Critical couplings of the well 1/(1 + r)³, from Birman–Schwinger traces

In the continuum in three dimensions, H = −∇² − g v(r) (ħ = 1, mass ½), with v(r) = 1/(1 + r)³. Bound states with ℓ = 0 appear at couplings g₁ < g₂ < …. Bound the first two from the sums Tₙ = Σⱼ gⱼ⁻ⁿ, then repeat for v multiplied by 1/(1 + r)² and for v multiplied by r/(1 + r).

Bounds are rounded outwards (lower ones down, upper ones up). Percentages come from the printed numbers.

At zero energy the reduced radial function obeys f″ = −g v f. Starting from f(∞) = 1, it is regular when the Jost function D(g), its value at r = 0, vanishes. With y = 1 + r and f = Σ(−g)ⁿfₙ, f₀ = 1, the step from v fₙ to fₙ₊₁ turns y^(−p) into y^(2−p)/((p − 1)(p − 2)). With D = Σ(−g)ⁿdₙ:

v f₀ = 1/y³
f₁ = 1/(2y)
d₁ = 1/2 = 0.5
v f₁ = 1/(2y⁴)
f₂ = 1/(12y²)
d₂ = 1/12 ≈ 0.08333333
v f₂ = 1/(12y⁵)
f₃ = 1/(144y³)
d₃ = 1/144 ≈ 0.006944444
v f₃ = 1/(144y⁶)
f₄ = 1/(2880y⁴)
d₄ = 1/2880 ≈ 0.0003472222
d₅ = 1/86400, d₆ = 1/3628800

Decimals are shown rounded, and later steps use unrounded values. D is the determinant Π(1 − g/gⱼ) of a positive kernel, so T₁ = d₁, T₂ = d₁T₁ − 2d₂, and so on by Newton's identities:

T₂ = 1/4 − 1/6 = 1/12 ≈ 0.08333333
T₃ = 1/24 − 1/24 + 1/48 = 1/48 ≈ 0.02083333
T₄ = 1/96 − 1/144 + 1/288 − 1/720 = 1/180 ≈ 0.005555556
T₅ ≈ 0.001504630, T₆ ≈ 0.0004092262

Positivity means Tₙ^(−1/n) < g₁ < Tₙ₋₁/Tₙ. By Bonferroni's inequalities, the first zero of D cut off at order n is a lower bound for odd n and an upper one for even n. A validated node count gives 3.670492 < g₁ < 3.670493, and brackets give each printed bound's relative error, from the middle of that interval.

n | Tₙ^(−1/n) | Tₙ₋₁/Tₙ | zero at order n
1 | 2.00 (46%) | none | 2.00 (46%)
2 | 3.46 (5.7%) | 6.00 (63%) | none
3 | 3.634 (0.99%) | 4.00 (9.0%) | 3.34 (9.0%)
4 | 3.6628 (0.21%) | 3.750 (2.2%) | 3.743 (2.0%)
5 | 3.6687 (0.049%) | 3.693 (0.61%) | 3.6647 (0.16%)
6 | 3.67005 (0.012%) | 3.6768 (0.17%) | 3.67088 (0.011%)

Four traces also define a 2×2 Ritz problem, (T₁ − gT₂)(T₃ − gT₄) = (T₂ − gT₃)², or g² − 36g + 120 = 0. Its roots G₁ ≈ 3.71714 and G₂ ≈ 32.283 give g₁ ≤ 3.718, 1.7 times closer than T₃/T₄, and g₂ ≤ 32.3. Taking G₂⁻⁴ ≈ 9.21×10⁻⁷ out of T₄ raises that trace's bound from 3.66284 to g₁ ≥ 3.66299, which removes 2.0% of its error. Taking G₁⁻² ≈ 0.072374 out of T₂ gives g₂ ≥ 9.5, which is 23% below the node count's g₂ ≈ 12.305.

For v multiplied by 1/(1 + r)²:
v f₀ = 1/y⁵
f₁ = 1/(12y³)
d₁ = 1/12 ≈ 0.08333333
v f₁ = 1/(12y⁸)
f₂ = 1/(504y⁶)
d₂ = 1/504 ≈ 0.001984127
v f₂ = 1/(504y¹¹)
f₃ = 1/(45360y⁹)
d₃ = 1/45360 ≈ 0.00002204586
v f₃ = 1/(45360y¹⁴)
f₄ = 1/(7076160y¹²)
d₄ = 1/7076160 ≈ 1.413196×10⁻⁷
T₂ = 1/144 − 1/252 = 1/336 ≈ 0.002976190
T₃ = 1/4032 − 1/6048 + 1/15120 = 1/6720 ≈ 0.0001488095
T₄ = 1/80640 − 1/169344 + 1/544320 − 1/1769040 = 19/2446080 ≈ 7.767530×10⁻⁶
Then g² − 210g + 3640 = 0, so 18.942 ≤ g₁ ≤ 19.07 and, from T₂, 66.7 ≤ g₂ ≤ 191.

For v multiplied by r/(1 + r):
v f₀ = 1/y³ − 1/y⁴
f₁ = 1/(2y) − 1/(6y²)
d₁ = 1/2 − 1/6 = 1/3 ≈ 0.3333333
v f₁ = 1/(2y⁴) − 2/(3y⁵) + 1/(6y⁶)
f₂ = 1/(12y²) − 1/(18y³) + 1/(120y⁴)
d₂ = 1/12 − 1/18 + 1/120 = 13/360 ≈ 0.03611111
v f₂ = 1/(12y⁵) − 5/(36y⁶) + 23/(360y⁷) − 1/(120y⁸)
f₃ = 1/(144y³) − 1/(144y⁴) + 23/(10800y⁵) − 1/(5040y⁶)
d₃ = 1/144 − 1/144 + 23/10800 − 1/5040 = 73/37800 ≈ 0.001931217
v f₃ = 1/(144y⁶) − 1/(72y⁷) + 49/(5400y⁸) − 11/(4725y⁹) + 1/(5040y¹⁰)
f₄ = 1/(2880y⁴) − 1/(2160y⁵) + 7/(32400y⁶) − 11/(264600y⁷) + 1/(362880y⁸)
d₄ = 1/2880 − 1/2160 + 7/32400 − 11/264600 + 1/362880 = 781/12700800 ≈ 0.00006149219
T₂ = 1/9 − 13/180 = 7/180 ≈ 0.03888889
T₃ = 7/540 − 13/1080 + 73/12600 = 127/18900 ≈ 0.006719577
T₄ = 127/56700 − 91/64800 + 73/113400 − 781/3175200 = 979/793800 ≈ 0.001233308
Then g² − (11890/223)g + 57750/223 = 0, so 5.3364 ≤ g₁ ≤ 5.405 and, from T₂, 14.6 ≤ g₂ ≤ 48.0.

In these two cases node counts give g₁ ≈ 18.956 and 5.3456, and g₂ ≈ 81.887 and 18.695, so g₂/g₁ goes from 3.35 to 4.32 and 3.50. Bargmann's 1/T₁ now falls short of g₁ by 37% and 44%, and T₂^(−1/2) by 3.3% and 5.1%.